Bounds on BHeH⁶⁺ (line with spacings R and 3R/2, R = 1 bohr) carried over from other molecules

Two electrons move in the continuum around fixed nuclei: He, B and H lie on a line in that order, with spacings R and 3R/2, where R = 1. In atomic units Ĥ = h₁ + h₂ + 1/r₁₂, with h = −∇²/2 − 2/r_He − 5/r_B − 1/r_H. Energies omit the nuclear repulsion, 10/1 + 5/1.5 + 2/2.5 ≈ 14.133. The point group is C∞v, of whose rotations about the z axis only multiples of 45° are used to sort the states. How well do certified results for other charges and sizes bound the energy E of its lowest singlet and triplet, with no new integral?

Bounds are rounded outwards (lower ones down, upper ones up), with L/κ and its weighted sum rounded down and the cost of missing charge up. Percentages come from the printed numbers.

Let another molecule have the certified lower bound L, and fit on some of these centres when enlarged κ times. Scaling gives κT − ΣZ/r + 1/r₁₂ ≥ L/κ with its charges Z, where T is the kinetic energy. From a library of solved molecules of comparable charge and size, a linear program picks some, with weights w that use no more repulsion than Ĥ has (Σw ≤ 1), and leave a share t = 1 − Σwκ ≥ 0 of T. If charges totalling z are missing once w is rounded down, they and tT are bounded like a hydrogenic atom, which costs z²/t for singlets and 5z²/(8t) for triplets. Then E is at least Σ wL/κ less that cost. Each row names a molecule, its charges and the centres that it is put on, and κ is the first two centres' distance here over that in the molecule (rounded up if irrational).

singlets of diatomics | L | κ | Z at He | Z at B | Z at H | L/κ | w
BeHe⁴⁺ (4, 2) on B, He | −16.921 | 1/1.25 = 0.8 | 2 | 4 | 0 | −21.152 | 0.25
BLi⁶⁺ (5, 3) on B, He | −28.180 | 1/1 = 1 | 3 | 5 | 0 | −28.180 | 0.5
CBe⁸⁺ (6, 4) on B, H | −38.844 | 1.5/1.25 = 1.2 | 0 | 6 | 4 | −32.370 | 0.25
weighted sum |  | 1 | 2 | 5 | 1 | −27.4705 | 1

No charge is missing, so E ≥ −27.4705.

singlets of up to three centres | L | κ | Z at He | Z at B | Z at H | L/κ | w
BeH₂⁴⁺ (1, 4, 1) on He, B, H | −16.329 | 1/1.25 = 0.8 | 1 | 4 | 1 | −20.412 | 1/7
BH₂⁵⁺ (1, 5, 1) on He, B, H | −25.370 | 1/1 = 1 | 1 | 5 | 1 | −25.370 | 1/7
BLi⁶⁺ (5, 3) on B, He | −28.180 | 1/1 = 1 | 3 | 5 | 0 | −28.180 | 4/7
CB⁹⁺ (6, 5) on B, H | −40.480 | 1.5/1.25 = 1.2 | 0 | 6 | 5 | −33.734 | 1/7
weighted sum |  | 1 | 2 | 5 | 1 | −27.4623 | 1

No charge is missing, so E ≥ −27.4623. From above, the library's best singlet trial function for this shape, that of BH₂⁵⁺ (1, 5, 1) on He, B, H, with κ = 1, has T ≤ 22.021, 1/r₁₂ ≤ 2.814 and Σ1/r ≥ 2.015 at He, 9.371 at B and 1.329 at H, so E ≤ 22.021 + (2.814 − 2·2.015 − 5·9.371 − 1.329) ≤ −27.379.

triplets of diatomics | L | κ | Z at He | Z at B | Z at H | L/κ | w
BLi⁶⁺ (5, 3) on B, H | −21.731 | 1.5/1.5 = 1 | 0 | 5 | 3 | −21.731 | 1/3
BLi⁶⁺ (5, 3) on B, He | −23.838 | 1/1 = 1 | 3 | 5 | 0 | −23.838 | 2/3
weighted sum |  | 1 | 2 | 5 | 1 | −23.1357 | 1

No charge is missing, so E ≥ −23.1357.

triplets of up to three centres | L | κ | Z at He | Z at B | Z at H | L/κ | w
CH₂⁶⁺ (1, 6, 1) on He, B, H | −24.973 | 1/1 = 1 | 1 | 6 | 1 | −24.973 | 0.04
BeHe₂⁶⁺ (2, 4, 2) on He, B, H | −16.701 | 1/1 = 1 | 2 | 4 | 2 | −16.701 | 0.346
CHeH⁷⁺ (2, 6, 1) on He, B, H | −29.206 | 1/0.8 = 1.25 | 2 | 6 | 1 | −23.365 | 0.266
BHe⁵⁺ (5, 2) on B, He | −19.284 | 1/1.25 = 0.8 | 2 | 5 | 0 | −24.105 | 0.333
OB¹¹⁺ (8, 5) on B, He | −56.676 | 1/1 = 1 | 5 | 8 | 0 | −56.676 | 0.013
weighted sum |  | 0.9979 | 1.995 | 4.989 | 0.998 | −21.7564 | 0.998

With z = 0.005 + 0.011 + 0.002 and t = 0.0021, E ≥ −21.7564 − 0.0965 = −21.8529. From above, the library's best triplet trial function for this shape, that of CHeH⁷⁺ (2, 6, 1) on He, B, H, with κ = 1.25, has T ≤ 23.469, 1/r₁₂ ≤ 1.301 and Σ1/r ≥ 3.816 at He, 7.490 at B and 1.398 at H, so E ≤ 23.469/1.25² + (1.301 − 2·3.816 − 5·7.490 − 1.398)/1.25 ≤ −21.123.

Solving this system directly shows the losses. In brackets is each bound's distance from the direct upper bound, relative to the ionization energy (the ion's ground energy, from a separate trial function, less this level's upper bound: −15.179 + 27.401 = 12.222 for ¹Σ⁺, −15.179 + 21.198 = 6.019 for ³Σ⁺):

spin | direct enclosure | direct, without electron repulsion | carried lower bounds | carried upper bound
singlet | [−27.4010950, −27.4010542] | −30.366 (24%) | −27.4705 (0.57%), −27.4623 (0.50%) | −27.379 (0.18%)
triplet | [−21.198433, −21.198249] | −22.288 (18%) | −23.1357 (32%), −21.8529 (11%) | −21.123 (1.3%)

The carried bounds alone put the triplet at least 5.5261 above the singlet.